Weighted Anderson clusters for the spin-½ Heisenberg chain of corner-sharing pentagons

Each cell n ∈ ℤ has spins aₙ, bₙ, cₙ and dₙ of length ½ (ħ = 1), and

H = Σₙ [aₙ·bₙ + bₙ·dₙ + dₙ·aₙ₊₁ − aₙ·cₙ − cₙ·aₙ₊₁].

Bound the ground-state energy per cell, e, by sharing each coupling among its copies in a finite cluster, equally and then optimally.

Gaps come from the printed, rounded bounds.

If the translates of K add up to H, then e is at least K's lowest level. All bounds are verified and rounded outwards. On the consecutive sites a₁, b₁, c₁, d₁, a₂ (written a₁…a₂), equal shares give

K = a₁·b₁ + b₁·d₁ + d₁·a₂ − a₁·c₁ − c₁·a₂.

The sectors of K begin at −1.75 for total spin ½ (5 multiplets), −1.401 for 3/2 (4) and 0.25 for 5/2 (1). So e ≥ −1.75.

On a₁…b₂, equal shares give

K = (1/2) (a₁·b₁ + a₂·b₂) + b₁·d₁ + d₁·a₂ − a₁·c₁ − c₁·a₂.

The sectors of K begin at −1.514 for total spin 0 (5 multiplets), −1.6641 for 1 (9), −1.292 for 2 (5) and 0.25 for 3 (1). So e ≥ −1.665.

The lowest multiplet has ⟨a₁·b₁⟩ = −0.12 and ⟨a₂·b₂⟩ = −0.59. To first order, moving part of a positive coupling to a copy with a higher mean raises the level. Optimizing and rounding gives

K = 0.7 a₁·b₁ + 0.3 a₂·b₂ + b₁·d₁ + d₁·a₂ − a₁·c₁ − c₁·a₂.

The sectors of K begin at −1.601 for total spin 0, −1.6055 for 1, −1.319 for 2 and 0.25 for 3. So e ≥ −1.606.

Matrix-product states of bond dimension χ give e ≤ −1.434 (χ = 2), −1.505 (χ = 4), −1.516 (χ = 8) and −1.518 (χ = 16 to 48). For 13 of the 33 clusters tried, picked by their results, the table has the lower bound with equal shares, that level's total spin, and the bound with optimized shares. A gap is the distance to −1.518 as a fraction of |e| ≈ 1.518.

cluster | spins | states | equal shares | total spin | gap | optimized | gap | time
a₁…a₂ | 5 | 32 | −1.75 | ½ | 15% | −1.75 | 15% | 0.02 s
a₁…b₂ | 6 | 64 | −1.665 | 1 | 9.7% | −1.606 | 5.8% | 0.02 s
d₁…b₃ | 7 | 128 | −1.858 | ½ | 22% | −1.599 | 5.3% | 0.05 s
a₁…d₂ | 8 | 256 | −1.774 | 1 | 17% | −1.593 | 4.9% | 0.09 s
a₁…a₃ | 9 | 512 | −1.598 | 3/2 | 5.3% | −1.563 | 3.0% | 0.08 s
a₁…b₃ | 10 | 1024 | −1.619 | 1 | 6.7% | −1.556 | 2.5% | 0.2 s
a₁…c₃ | 11 | 2048 | −1.624 | 3/2 | 7.0% | −1.556 | 2.5% | 0.3 s
b₁…d₃ | 11 | 2048 | −1.675 | 3/2 | 10% | −1.574 | 3.7% | 0.3 s
c₁…a₄ | 11 | 2048 | −1.624 | 3/2 | 7.0% | −1.556 | 2.5% | 0.3 s
d₁…b₄ | 11 | 2048 | −1.718 | 3/2 | 13% | −1.549 | 2.0% | 0.2 s
c₁…b₄ | 12 | 4096 | −1.710 | 2 | 13% | −1.549 | 2.0% | 0.7 s
a₁…a₄ | 13 | 8192 | −1.591 | 3/2 | 4.8% | −1.540 | 1.4% | 1 s
a₁…b₄ | 14 | 16384 | −1.591 | 2 | 4.8% | −1.539 | 1.4% | 4 s

So −1.539 ≤ e ≤ −1.518. The lower bound comes from the row a₁…b₄, whose shares are listed below. Optimized, a₁…a₃ already beats the −1.591 of 14 spins with equal shares. The cluster b₁…d₃, which cuts a₁·b₁, a₁·c₁ on the left and d₃·a₄, c₃·a₄ on the right, leaves an optimized gap of 0.056, which is 1.8 times the 0.031 of d₁…b₄, which cuts b₁·d₁, c₁·a₂ on the left and b₄·d₄, a₄·c₄ on the right. On d₁…b₄ optimizing gains 0.169. With the rest kept equal, reweighting aₙ·bₙ, bₙ·dₙ and dₙ·aₙ₊₁ alone recovers 98% of the unrounded gain; aₙ·cₙ and cₙ·aₙ₊₁ alone, 6% (separate gains need not add up).

On a₁…b₄, the rounded shares below, listed from left to right, prove e ≥ −1.539. At the optimum, some state of the lowest level gives all copies of a term one mean. The means are uncertified.

term | copies' means at equal shares | new shares | common mean at the optimum | trial state
aₙ·bₙ | −0.59, −0.23, −0.19, −0.63 | 0.12, 0.47, 0.39, 0.02 | −0.405 | −0.390
bₙ·dₙ | −0.27, −0.52, −0.62 | 0.22, 0.49, 0.29 | −0.426 | −0.433
dₙ·aₙ₊₁ | −0.54, −0.37, −0.26 | 0.32, 0.5, 0.18 | −0.406 | −0.390
aₙ·cₙ | 0.14, 0.16, 0.20 | −0.16, −0.49, −0.35 | 0.153 | 0.152
cₙ·aₙ₊₁ | 0.12, 0.19, 0.14 | −0.28, −0.48, −0.24 | 0.149 | 0.152

Periodic rings have the uncertified energies per cell −1.5523 for 2 cells (below [−1.539, −1.518]), −1.4941 for 3 (above) and −1.5255 for 4 (inside).

With coupling J on aₙ·cₙ and cₙ·aₙ₊₁, the cluster a₁…b₂ has these rounded best shares. The upper bounds use χ ≤ 16.

J | equal-share bound | shares of aₙ·bₙ | e ≥ | e ≤
−0.25 | −1.437 | 0.55, 0.45 | −1.432 | −1.345
−0.5 | −1.495 | 0.6, 0.4 | −1.478 | −1.387
−1.5 | −1.873 | 0.75, 0.25 | −1.772 | −1.685
−2 | −2.099 | 0.8, 0.2 | −1.965 | −1.874